Do the singlet and triplet cross? 8 electrons in 6 orbitals of thioketene with its C2–S bond stretched to 2.20 Å, and a second shape

Thioketene (C₂H₂S, SMILES C=C=S, with its heavy atoms numbered from the left), with its C2–S bond stretched from 1.56 to 2.20 Å. It lies in the yz plane. We keep 8 electrons in 6 delocalized RHF/def2-SVP orbitals, named by their main parts, and freeze the other 22. Filled in the mean field: 1 = s(S) + σ(C2–S), 2 = s(S) − σ(C2–S), 3 = py(S), 4 = px(S). Empty: 5 = py(C2), 6 = σ*(C2–S).
H = Σ h_pq E_pq + ½ Σ (pq|rs) (E_pq E_rs − δ_qr E_ps), where E_pq = a†_p↑ a_q↑ + a†_p↓ a_q↓. It is defined by these rounded integrals, in millihartree, with h_pq = h_qp and (pq|rs) = (qp|rs) = (rs|pq). Any others are small, and are set to zero.
h11 = −3576, h22 = −2990, h33 = −2973, h44 = −3006, h55 = −2233, h66 = −2955, h12 = −131, h16 = 238, h26 = −132, h35 = 176
(11|11) = 472, (11|22) = 388, (11|33) = 430, (11|44) = 440, (11|55) = 295, (11|66) = 450, (22|22) = 474, (22|33) = 334, (22|44) = 329, (22|55) = 438, (22|66) = 408, (33|33) = 435, (33|44) = 400, (33|55) = 260, (33|66) = 395, (44|44) = 463, (44|55) = 237, (44|66) = 401, (55|55) = 569, (55|66) = 331, (66|66) = 461
(12|12) = 102, (13|13) = 84, (14|14) = 87, (15|15) = 15, (16|16) = 80, (23|23) = 24, (24|24) = 23, (25|25) = 56, (26|26) = 100, (34|34) = 24, (35|35) = 38, (36|36) = 23, (45|45) = 2, (46|46) = 24, (56|56) = 18
(11|12) = 31, (11|16) = −48, (11|26) = 28, (11|35) = −42, (22|12) = −69, (22|16) = 13, (22|26) = −77, (22|35) = 25, (33|12) = 51, (33|16) = −39, (33|26) = 38, (33|35) = −54, (44|12) = 64, (44|16) = −40, (44|26) = 49, (44|35) = −50, (55|12) = −109, (55|16) = 16, (55|26) = −128, (55|35) = 77, (66|12) = 6, (66|16) = −32, (66|26) = 9, (66|35) = −23
(12|16) = 14, (12|26) = 89, (12|35) = −50, (13|15) = −16, (13|23) = 28, (13|25) = −28, (13|36) = −15, (13|56) = 9, (14|24) = 34, (14|46) = −15, (15|23) = −16, (15|25) = −18, (15|36) = 4, (15|56) = 12, (16|35) = 11, (23|25) = 8, (23|36) = 3, (23|56) = −10, (24|46) = 5, (25|36) = −3, (25|56) = −29, (26|35) = −47, (34|45) = −7, (36|56) = −3

H′ is for the same electrons at another shape. Thioketene (C₂H₂S, SMILES C=C=S, with its heavy atoms numbered from the left), with its C2–S bond stretched from 1.56 to 2.70 Å. It lies in the yz plane. We keep 8 electrons in 6 localized RHF/def2-SVP orbitals, and freeze the other 22. Filled in the mean field: 1 = s(S), 2 = sp(C2), 3 = py(S), 4 = px(S). Empty: 5 = py(C2), 6 = pz(S).
H′ has the same form, plus the constant −594 for the change in the energy of the nuclei and frozen electrons:
h11 = −3509, h22 = −2552, h33 = −2935, h44 = −2939, h55 = −1974, h66 = −2951, h12 = −63, h16 = −109, h26 = −168, h35 = 69
(11|11) = 524, (11|22) = 238, (11|33) = 473, (11|44) = 475, (11|55) = 190, (11|66) = 468, (22|22) = 608, (22|33) = 232, (22|44) = 231, (22|55) = 531, (22|66) = 291, (33|33) = 469, (33|44) = 419, (33|55) = 190, (33|66) = 414, (44|44) = 473, (44|55) = 186, (44|66) = 415, (55|55) = 606, (55|66) = 234, (66|66) = 463
(12|12) = 6, (13|13) = 104, (14|14) = 105, (16|16) = 98, (23|23) = 3, (24|24) = 2, (25|25) = 78, (26|26) = 44, (34|34) = 26, (35|35) = 5, (36|36) = 26, (46|46) = 26, (56|56) = 7
(11|16) = −4, (11|26) = 56, (11|35) = −26, (22|12) = 6, (22|16) = 52, (22|26) = −95, (22|35) = 23, (33|16) = 5, (33|26) = 46, (33|35) = −25, (44|16) = 5, (44|26) = 47, (44|35) = −21, (55|16) = 36, (55|26) = −94, (55|35) = 29, (66|12) = 4, (66|16) = 9, (66|26) = 42, (66|35) = −16
(12|16) = 22, (12|26) = 3, (13|15) = −10, (13|25) = 7, (13|36) = 4, (14|46) = 4, (15|25) = −3, (16|26) = −3, (16|35) = 4, (23|25) = 9, (23|36) = 6, (23|56) = −2, (24|46) = 6, (25|36) = 2, (25|56) = −21, (26|35) = −10, (34|45) = −2, (36|56) = −2

Do the lowest singlet and triplet levels change places between the two shapes? Prove the answer. Only the symmetries named below are compared. The answer is for these Hamiltonians, not the real molecule. The exact low levels and their states were computed first, by diagonalization. No proof relies on them, but they were used to pose the problem, and help to choose the symmetry, where to start and which bounds to try or keep. A ket such as |222u0d⟩ is the normalized, spin-adapted configuration with those occupations n1, n2, …, where u and d are single electrons that raise and lower the running spin by ½ (Condon–Shortley phases, creators in orbital order). Numbers are shown rounded, so 0.00 need not be exactly zero, and bounds are rounded outwards. Any number whose inputs aren't all shown comes from unrounded values, and a list of the lowest or largest may stop within a tie.

Setting up
¹E₁ ≤ ¹E₂ ≤ … are the levels of H on the 105 singlet configurations of 8 electrons.
Measure energies from ⟨222200|H|222200⟩ = −14650. The mean field of |222200⟩, F_pq = h_pq + Σ_r n_r [(pq|rr) − ½(pr|rq)], has F11 = −861, F22 = −563, F33 = −342, F44 = −339, F55 = 116 and F66 = 126, with the rest at most 3 in size.
The lowest diagonal energies:
  |222200⟩ at 0
  ⟨222u0d|H|222u0d⟩ = F66 − F44 − (44|66) + 2(46|46) = 126 + 339 − 401 + 2·24 = 112 (px(S) → σ*)
  |22u20d⟩ at 119
Every term of H conserves the parity of n4 and of n3 + n5. ³E₁ ≤ ³E₂ ≤ … are the levels of H on the 24 triplet configurations of 8 electrons with n4 odd and n3 + n5 even.
The lowest diagonal energies:
  ⟨222u0u|H|222u0u⟩ = F66 − F44 − (44|66) = 126 + 339 − 401 = 64
  |22uudu⟩ at 399, |22uuud⟩ at 406
Every term of H′ conserves the parity of n4 and of n3 + n5. ¹E′₁ ≤ ¹E′₂ ≤ … are the levels of H′ on the 37 singlet configurations of 8 electrons with n4 even and n3 + n5 even. In the working for a level of H′, every H and integral refers to H′. The mean field of |222200⟩ in H′ has F11 = −828, F22 = −553, F33 = −351, F44 = −349, F55 = 137, F66 = 31 and F12 = −57, with the rest at most 1 in size.
The lowest diagonal energies:
  |222200⟩ at 40
  ⟨222002|H′|222002⟩ = 40 + 2F66 − 2F44 + (44|44) + (66|66) − 4(44|66) + 2(46|46) = 40 + 2·31 + 2·349 + 473 + 463 − 4·415 + 2·26 = 128 (px(S)² → pz(S)²)
  |220202⟩ at 132, |2ud2ud⟩ at 238.5
³E′₁ ≤ ³E′₂ ≤ … are the levels of H′ on the 24 triplet configurations of 8 electrons with n4 odd and n3 + n5 even.
The lowest diagonal energies:
  ⟨222u0u|H′|222u0u⟩ = 40 + F66 − F44 − (44|66) = 40 + 31 + 349 − 415 = 5 (px(S) → pz(S))
  |2uudu2⟩ at 272, |2uduu2⟩ at 277.5

Second-order estimates
A configuration with coupling r that lies Δ higher should lower a state by the gain √(Δ²/4 + r²) − Δ/2 ≈ r²/Δ. Summed gains steer the work but prove nothing:
  ¹E₁ from |222200⟩: 0 − 11 for |202202⟩ (r = 100, Δ = 881) − 9.6 for |2uu2dd⟩ (r = −76, Δ = 594.5) − 21 for the rest = −42
  ³E₁ from |222u0u⟩: 64 − 4.4 for |2uuud2⟩ (r = 50.8, Δ = 577) − 3.7 for |202u2u⟩ (r = 56, Δ = 852) − 15 for the rest = 41
  ¹E′₁ from |222200⟩: 40 − 9.6 for |202220⟩ (r = 78, Δ = 626) − 9.3 for |022202⟩ (r = 98, Δ = 1029) − 17 for the rest = 4
  ³E′₁ from |222u0u⟩: 5 − 9.4 for |202u2u⟩ (r = 78, Δ = 637) − 0.64 for |2u2u20⟩ (r = −21, Δ = 690) − 1.1 for the rest = −6

So try to prove ³E₁ − ¹E₁ > 0, which takes a lower bound on ³E₁ and an upper bound on ¹E₁.

A trial state for ¹E₁
Let ψ be the normalized lowest state in a trial space of selected configurations, with the mean μ (an upper bound), the residual r = (H − μ)ψ and the variance σ² = |r|². Select |222200⟩. Then μ = 0.0 and σ² = 31700. Each addition cancels its share of σ², but brings new residuals.
Candidates to add:
  |2uu2dd⟩: r = −76, Δ = 594.5, gain 9.6, share 18%
  |2ud2ud⟩: r = 50, Δ = 461.5, gain 5.4, share 8%
  |202202⟩: r = 100, Δ = 881, gain 11, share 32%
  |022202⟩: r = 80, Δ = 1267, gain 5.0, share 20%
This step's goal is to bring the upper bound on ¹E₁ below −20.9. Steps of fewer configurations were tried first, but the best of each size falls short of that. Add |2uu2dd⟩, |202202⟩ and |022202⟩, the best three of these for μ. Then μ = −22.28 and σ² = 9150. Choosing by gain gives μ = −22.1, σ² = 14600.

A lower bound on ³E₁
The bootstrap bounds an operator from below by writing it, at fixed electron number and spin, as a constant plus spin-summed squares |O|² = O†O of combinations of aa, a†a† or a†a (the P, Q and G conditions). Its certificates are checked exactly but not printed. The bootstrap of H itself gives ³E₁ ≥ 9. Below, P†_pq creates a normalized singlet pair. In |222u0u⟩ the squares add up to 55, with 28 from densities, 0.3 from spin densities, 8 from hole pairs and the rest from electron pairs. That includes 16 from 118|E_26 + 0.7E_12 − 0.6n5 − 0.5E_35 + 0.2E_62 + …|² and 5.6 from 71|P†_22 − 0.6P†_12 + 0.6P†_11 + 0.4P†_33 + 0.3P†_55 + …|².

Hence ³E₁ − ¹E₁ ≥ 9 + 22.2 = 31.2, which is above 0. At the first shape the singlet is lower.

So try to prove ³E′₁ − ¹E′₁ < 0, which takes an upper bound on ³E′₁ and a lower bound on ¹E′₁.

A trial state for ³E′₁
Select |222u0u⟩. Then μ = 5.0 and σ² = 6960.
Candidates to add:
  |2u2u20⟩: r = −21, Δ = 690, gain 0.64, share 6%
  |2uuud2⟩: r = 13.9, Δ = 322, gain 0.60, share 3%
  |202u2u⟩ (sp(C2)² → py(C2)²): r = 78, Δ = 637, gain 9.4, share 87%
Add |202u2u⟩, the best one of these for μ. Then μ = −4.4 and σ² = 1860. Instead, |2u2u20⟩ gives μ = 4.4, σ² = 7100; |2uuud2⟩ gives μ = 4.4, σ² = 6780.

A lower bound on ¹E′₁
The bootstrap of H′ itself gives ¹E′₁ ≥ 5.9. In |222200⟩ the squares add up to 34.1, with 6 from densities, 4 from spin densities, 18 from hole pairs and the rest from electron pairs. That includes 14 from 205|P†_11 + 0.6P†_22 + 0.4P†_44 + 0.3P†_33 + 0.2P†_66 + …|² and 3.1 from 125|P†_22 − 0.9P†_11 − 0.4P†_44 − 0.3P†_33 + 0.15P†_55 + …|².

Hence ³E′₁ − ¹E′₁ ≤ −4.4 − 5.9 = −10.3, which is below 0. At the second shape the triplet is lower. So they change places.